An exciton in a polarizable monolayer in a magnetic field

The Rytova–Keldysh attraction with screening length r₀ = 25 is v = ∫₀^∞ e^(−t) dt/√(r² + 625t²). In excitonic units the relative motion in the continuum plane has H = −½∇² + V, with V = −v + 0.0000125r² for equal masses and zero pseudomomentum in a field B = 0.01. Enclose E, the second level with angular momentum m = 0.

Bounds are rounded outwards (lower ones down, upper ones up), and coefficients so as to lower each tangent and raise the parabola. Gaps and percentages come from the printed numbers.

Near 0, v ≈ 0.04 ln(28.07/r) + 0.0016r, and far out v ≈ 1/r − 625/r³. Since V ≥ −1/r, the Coulomb level with one node, n = 3/2, gives E ≥ −1²/(2·1.5²) = −2/9. V is convex in 1/r, so it lies above its tangent at r = 8.2, −0.02629 − 0.268/r. Hence E ≥ −0.02629 − 0.268²/(2·1.5²) ≥ −0.04226. V is concave in r², so it lies below the parabola −0.05363 + 0.00006281r² that touches at r = 16. Its frequency is ω = √0.00012562, so E ≤ −0.05363 + 3ω ≤ −0.02.

Some values, each from the unrounded v:
r | r·v | V | tangent | parabola
0.4 | 0.0683 | −0.171 | −0.696 | −0.0536
1 | 0.135 | −0.135 | −0.294 | −0.0536
4 | 0.334 | −0.0834 | −0.0933 | −0.0526
7 | 0.454 | −0.0642 | −0.0646 | −0.0506
10 | 0.538 | −0.0525 | −0.0531 | −0.0473
20 | 0.705 | −0.0302 | −0.0397 | −0.0285
40 | 0.846 | −0.00115 | −0.0330 | 0.0469
70 | 0.923 | 0.0481 | −0.0301 | 0.254

Temple's E ≥ ⟨H⟩ − variance/(ρ − ⟨H⟩) needs a floor ρ under all but two levels of m = 0. The tangent at r = 14, with n = 5/2, gives −0.01001 − 0.4456²/(2·2.5²) ≥ −0.0259. Counting nodes in a staircase below V gives ρ = −0.0119.

Lehmann's and Ritz's bounds from (1 + αr)exp(−αr), with a geometric sequence of α chosen afresh in each row. The moments (uncertified) are Ritz's, and the variance is that of the mixture with the highest Temple bound. Gaps are relative to the last ⟨v⟩.
functions | first α | ratio | ⟨r⟩ | ⟨v⟩ | variance | lower | upper | gap/⟨v⟩ | seconds, given the α
2 | 0.2 | 1.2 | 14.9 | 0.0493 | 2.0e-5 | −0.0304 | −0.0291 | 0.026 | 0.03
3 | 0.15 | 1.2 | 14.6 | 0.0497 | 1.6e-5 | −0.02975 | −0.02936 | 0.0079 | 0.02
4 | 0.2 | 1.5 | 14.8 | 0.0488 | 3.1e-6 | −0.02958 | −0.02940 | 0.0037 | 0.02
6 | 0.2 | 1.2 | 14.5 | 0.0492 | 1.2e-6 | −0.029540 | −0.029486 | 0.0011 | 0.03
9 | 0.3 | 1.2 | 14.5 | 0.0492 | 4.0e-7 | −0.0294961 | −0.0294863 | 2.0e-4 | 0.1
13 | 0.3 | 1.2 | 14.5 | 0.0492 | 3.0e-8 | −0.0294883 | −0.0294866 | 3.5e-5 | 0.07
18 | 0.1 | 1.3 | 14.5 | 0.0492 | 7.0e-9 | −0.02948704 | −0.02948678 | 5.3e-6 | 0.08

So −0.02948704 ≤ E ≤ −0.02948678. Half of the variance comes from r < 5.0 with two functions, and from r < 20 with 18. Relative to ⟨v⟩, the earlier lower bounds fall short of the best upper one by 392% (Coulomb) and 26% (tangent).

Some low levels:
m, level | tangent | parabola | lower | upper
0, 1 | −0.0805 | −0.0557 | −0.067683 | −0.067681
1, 1 | −0.04226 | −0.0329 | −0.038132 | −0.038131
0, 2 | −0.04226 | −0.02 | −0.029488 | −0.029486
2, 1 | −0.0259 | −0.02 | −0.023093 | −0.023091
1, 2 | −0.0259 | −0.01044 | −0.017419 | −0.017418
0, 3 | −0.0259 | −0.0024 | −0.011329 | −0.011325
So 2p lies at least 0.00864 below 2s.